A parabolic quantum dot with Dresselhaus coupling in a magnetic field

An electron in the continuum plane has H = ½π² + ½r² + (1/3)(σ_xπ_x − σ_yπ_y) − 0.25σ_z, with π = p + 0.75(−y, x) for a field B = 1.5, Pauli matrices σ and ħ = m = e = 1. Enclose E, the second level with J = L_z − σ_z/2 = −5/2.

Bounds, including intermediate ones, are rounded outwards (lower ones down, upper ones up). Relative gaps and percentages come from the printed numbers.

The Fock–Darwin frequencies are Ω = √(1 + 0.5625) = 1.25 and Ω ± B/2 = 2 and 0.5. With n₊ and n₋ circular quanta, L_z = n₊ − n₋ and the energy is 1.25 + 2n₊ + ½n₋ − 0.25σ_z. The coupling raises n₊ while turning ↓ to ↑, with the squared element (1/3·2)²(n₊ + 1)/1.25 = (16/45)(n₊ + 1), and raises n₋ while turning ↑ to ↓, with (1/45)(n₋ + 1). The sector is a chain with energies aᵢ and bonds bᵢ from i to i + 1:
i | n₊, n₋, spin | aᵢ | bᵢ²
0 | 0, 2, ↑ | 2 | 1/15
1 | 0, 3, ↓ | 3 | 16/45
2 | 1, 3, ↑ | 4.5 | 4/45
3 | 1, 4, ↓ | 5.5 | 32/45
4 | 2, 4, ↑ | 7 | 1/9
5 | 2, 5, ↓ | 8 | 16/15
6 | 3, 5, ↑ | 9.5 | 2/15
7 | 3, 6, ↓ | 10.5 | 64/45

Cutting the chain gives upper bounds. For lower bounds, Cauchy–Schwarz trades each bond b of the tail for shifts −w and −b²/w of its two sites. If the tail then stays above ε, there are at most as many levels below ε as negative pivots dᵢ = aᵢ − ε − bᵢ²/dᵢ₊₁.

Keep 3 sites, with w alternating between 0.038 and 0.18 from b₂ on. Site 3 becomes 5.5 − 0.18 − (4/45)/0.038 ≥ 2.9808, and site 4 becomes 7 − 0.038 − (32/45)/0.18 ≥ 3.0113. Every two sites these rise by 1.9 and 0.52. At ε = 2.8563:
  d₂ = 1.6437 − 0.038 ≈ 1.6057
  d₁ = 0.1437 − (16/45)/1.6057 ≈ −0.077733
  d₀ = −0.8563 + (1/15)/0.077733 ≈ 0.0013
With one negative pivot, E ≥ 2.8563. The plain cut at ε = 2.8606 has
  d₂ = 1.6394
  d₁ = 0.1394 − (16/45)/1.6394 ≈ −0.0774815
  d₀ = −0.8606 + (1/15)/0.0774815 ≈ −0.00018
With two negative pivots, E ≤ 2.8606.

Keep 6 sites, with w alternating between 0.17 and 0.018 from b₅ on. Site 6 becomes 9.5 − 0.018 − (16/15)/0.17 ≥ 3.207490196, and site 7 becomes 10.5 − 0.17 − (2/15)/0.018 ≥ 2.922592592. Every two sites these rise by 0.41 and 1.3. At ε = 2.856625450:
  d₅ = 5.14337455 − 0.17 ≈ 4.9733746
  d₄ = 4.14337455 − (1/9)/4.9733746 ≈ 4.121033359
  d₃ = 2.64337455 − (32/45)/4.121033359 ≈ 2.47081804556
  d₂ = 1.64337455 − (4/45)/2.47081804556 ≈ 1.607399060405
  d₁ = 0.14337455 − (16/45)/1.607399060405 ≈ −0.077824755334
  d₀ = −0.85662545 + (1/15)/0.077824755334 ≈ 0.0000000078
With one negative pivot, E ≥ 2.856625450. The plain cut at ε = 2.856625501 has
  d₅ = 5.143374499
  d₄ = 4.143374499 − (1/9)/5.1433745 ≈ 4.121771734
  d₃ = 2.643374499 − (32/45)/4.121771734 ≈ 2.4708489064
  d₂ = 1.643374499 − (4/45)/2.4708489064 ≈ 1.60739945874
  d₁ = 0.143374499 − (16/45)/1.60739945874 ≈ −0.07782475152
  d₀ = −0.856625501 + (1/15)/0.07782475152 ≈ −0.0000000012
With two negative pivots, E ≤ 2.856625501.

In exact arithmetic, with gaps relative to the oscillator energy 1.25:
sites | first w | lower | upper | relative gap | seconds
2 | 0.23 | 2.84 | 3.07 | 0.18 | 0.04
3 | 0.038 | 2.8563 | 2.8606 | 0.0034 | 0.04
4 | 0.18 | 2.85661 | 2.85689 | 2.2e-4 | 0.03
5 | 0.023 | 2.8566254 | 2.8566270 | 1.3e-6 | 0.03
6 | 0.17 | 2.856625450 | 2.856625501 | 4.1e-8 | 0.04

The eigenstate's weights on sites 0 to 5 are about 0.07383, 0.81264, 0.11183, 0.00163, 6.8e-5 and 3.1e-7 (uncertified). They give ⟨σ_z⟩ ≈ −0.629. Second-order perturbation theory from site 1 gives 3 + (1/15)/1 − (16/45)/1.5 ≈ 2.8296, which is below the best lower bound by 2.2% of 1.25.

The lowest level at six values of J:
J | without the coupling | lower | upper
3/2 | 3.5 | 3.12003 | 3.12004
1/2 | 1.5 | 1.29089 | 1.29090
−1/2 | 1 | 0.97485 | 0.97486
−3/2 | 1.5 | 1.45107 | 1.45108
−5/2 | 2 | 1.92845 | 1.92846
−7/2 | 2.5 | 2.40685 | 2.40686
Of these, J = −1/2 is the lowest. Any other J has n₊ ≥ 2 or n₋ ≥ 4, so its quanta carry at least 2. Completing squares with a share 0.25 of that energy absorbs the coupling, and leaves at least 1.25 + 0.75·2 + min(0.25 − (8/45)/0.25, −0.25 − (2/45)/0.25) ≥ 2.288, so J = −1/2 is the ground state.